A local average in the hard-core lattice gas on the hyperhoneycomb lattice

The infinite hyperhoneycomb lattice has sites A, B, C and D in each cell (x,y,z). The bonds are A–B, A–B(0,−1,0), A–D(0,0,−1), B–C, C–D, C–D(−1,0,0) and their translates, where a bare letter means cell 0. Each site holds n = 0 or 1 particles. The Boltzmann weight has a factor (1 − nᵢnⱼ) for each bond. Bound ⟨nᵢ⟩ on site D, averaged over the lattice's symmetries, in any periodic Gibbs state.

Bounds are rounded outwards (lower ones down, upper ones up), and the gaps between them come from the printed numbers.

Averaging over lattice symmetries keeps a state Gibbs. In a Gibbs state any finite set of free sites has Boltzmann probabilities given its boundary (the Dobrushin–Lanford–Ruelle equations), but the boundary's distribution is unknown. So any quantity's average lies between its least and greatest conditional mean, and terms that average to zero by symmetry may be added to it first. The tables give these conditional means, with one boundary state for each distinct row of means, and in each ⟨X⟩ is the wanted average. Boundary states that break an exclusion, or leave the free sites no allowed state, cannot occur and are left out.

Let site 0 = A be free, with the boundary 1 = B, 2 = B(0,−1,0), 3 = D(0,0,−1). Take X = n₀ and Y = (n₁ + n₂ + n₃)/3. By symmetry ⟨X⟩ = ⟨Y⟩.
boundary | odds 0:1 | X | Y | X − (3/5)(X − Y) | X − (1/3)(X − Y)
000 | 1:1 | 1/2 | 0 | 1/5 | 1/3
001 | 1:0 | 0 | 1/3 | 1/5 | 0.111
011 | 1:0 | 0 | 2/3 | 0.400 | 0.222
111 | 1:0 | 0 | 1 | 0.600 | 1/3
X − (3/5)(X − Y) is least at 000 and 001, so ⟨X⟩ ≥ 1/5. X − (1/3)(X − Y) is greatest at 000 and 111, so ⟨X⟩ ≤ 1/3.

Let sites 0 = B(0,−1,0) and 1 = A be free, with the boundary 2 = A(0,−1,0), 3 = C(0,−1,0), 4 = B, 5 = D(0,0,−1). Take X = (n₀ + n₁)/2, Y = (n₂ + n₃ + n₄ + n₅)/4, V = (n₀n₅ + n₁n₃)/2 and W = (n₂n₃ + n₄n₅)/2. By symmetry ⟨X⟩ = ⟨Y⟩ and ⟨V⟩ = ⟨W⟩.
boundary | odds 00:01:10 | X | Y | V | W | X − (2/5)(X − Y) − (1/5)(V − W) | X − (2/11)(X − Y) + (1/11)(V − W)
0000 | 1:1:1 | 1/3 | 0 | 0 | 0 | 1/5 | 3/11
0001 | 1:0:1 | 1/4 | 1/4 | 1/4 | 0 | 1/5 | 3/11
0010 | 1:0:1 | 1/4 | 1/4 | 0 | 0 | 0.250 | 0.250
0011 | 1:0:1 | 1/4 | 1/2 | 1/4 | 1/2 | 0.400 | 3/11
0101 | 1:0:0 | 0 | 1/2 | 0 | 0 | 1/5 | 0.091
0111 | 1:0:0 | 0 | 3/4 | 0 | 1/2 | 0.400 | 0.091
1111 | 1:0:0 | 0 | 1 | 0 | 1 | 0.600 | 0.091
X − (2/5)(X − Y) − (1/5)(V − W) is least at 0000, 0001 and 0101, so ⟨X⟩ ≥ 1/5. X − (2/11)(X − Y) + (1/11)(V − W) is greatest at 0000, 0001 and 0011, so ⟨X⟩ ≤ 3/11.

Let sites 0 = A, 1 = B and 2 = A(0,1,0) be free, with the boundary 3 = B(0,−1,0), 4 = D(0,0,−1), 5 = C, 6 = B(0,1,0), 7 = D(0,1,−1). Take X = (n₀ + n₂)/2, Y = (n₁ + n₃ + n₄ + n₅ + n₆ + n₇)/6, V = n₁ and W = n₅. By symmetry ⟨X⟩ = ⟨Y⟩, ⟨X⟩ = ⟨V⟩ and ⟨X⟩ = ⟨W⟩.
boundary | odds 000:001:010:100:101 | X | Y | V | W | X − (6/7)(X − Y) + (3/14)(X − V) + (3/14)(X − W) | X − (8/15)(X − V) − (1/15)(X − W)
00000 | 1:1:1:1:1 | 2/5 | 1/30 | 1/5 | 0 | 3/14 | 4/15
00001 | 1:0:1:1:0 | 1/6 | 2/9 | 1/3 | 0 | 3/14 | 0.244
00011 | 1:0:1:1:0 | 1/6 | 7/18 | 1/3 | 0 | 0.357 | 0.244
00100 | 1:1:0:1:1 | 1/2 | 1/6 | 0 | 1 | 3/14 | 4/15
00101 | 1:0:0:1:0 | 1/4 | 1/3 | 0 | 1 | 3/14 | 0.167
00111 | 1:0:0:1:0 | 1/4 | 1/2 | 0 | 1 | 0.357 | 0.167
01001 | 1:0:1:0:0 | 0 | 5/12 | 1/2 | 0 | 0.250 | 4/15
01011 | 1:0:1:0:0 | 0 | 7/12 | 1/2 | 0 | 0.393 | 4/15
01101 | 1:0:0:0:0 | 0 | 1/2 | 0 | 1 | 3/14 | 0.067
01111 | 1:0:0:0:0 | 0 | 2/3 | 0 | 1 | 0.357 | 0.067
11011 | 1:0:1:0:0 | 0 | 3/4 | 1/2 | 0 | 0.536 | 4/15
11111 | 1:0:0:0:0 | 0 | 5/6 | 0 | 1 | 0.500 | 0.067
X − (6/7)(X − Y) + (3/14)(X − V) + (3/14)(X − W) is least at 00000, 00001 and three other rows, so ⟨X⟩ ≥ 3/14. X − (8/15)(X − V) − (1/15)(X − W) is greatest at 00000, 00100 and three other rows, so ⟨X⟩ ≤ 4/15.

Using every such identity gives a linear program for the boundary states' probabilities. Each row below adds one set of free sites, which replaces any that it contains. Gaps are relative to |⟨nᵢ⟩|, which is 0.242 at the last row's midpoint.
region added | unknowns | ⟨nᵢ⟩ ≥ | ⟨nᵢ⟩ ≤ | gap | time
each single site | 6 | 0.200 | 0.334 | 55% | <0.01 s
D(0,0,−1), A | 6 | 0.200 | 0.286 | 36% | <0.01 s
B(0,−1,0), A | 16 | 0.200 | 0.267 | 28% | 0.01 s
A, B, A(0,1,0) | 26 | 0.214 | 0.267 | 22% | 0.02 s
B(0,−1,0), C(0,−1,0), A | 44 | 0.229 | 0.267 | 16% | 0.03 s
A, B, C, A(0,1,0) | 30 | 0.234 | 0.267 | 14% | 0.01 s
D(0,0,−1), D(0,1,−1), A, B, A(0,1,0) | 78 | 0.234 | 0.258 | 9.9% | 0.04 s
D(−1,0,0), A, B, C, D, A(0,1,0) | 103 | 0.236 | 0.251 | 6.2% | 0.06 s
A, B, C, A(0,1,0), B(0,1,0), C(0,1,0), A(0,2,0) | 231 | 0.2377 | 0.2469 | 3.8% | 0.2 s
A, B, A(0,1,0), B(0,1,0), C(0,1,0), A(0,2,0), B(0,2,0), A(0,3,0) | 639 | 0.2378 | 0.2469 | 3.8% | 2 s

In row 8, the range is [0.166, 0.334] from one region and its own symmetries alone, [0.233, 0.258] with identities between single sites and [0.236, 0.251] with those between pairs. The largest shifts, in total variation, that each neighbour alone can cause in a site's distribution sum to as much as 3×1/2 = 1.50, so Dobrushin's criterion does not apply. With an added weight w^(nᵢ) for each site, row 8 gives [0.220, 0.231] at w = 4/5, [0.226, 0.239] at w = 7/8, [0.244, 0.263] at w = 8/7 and [0.250, 0.272] at w = 5/4.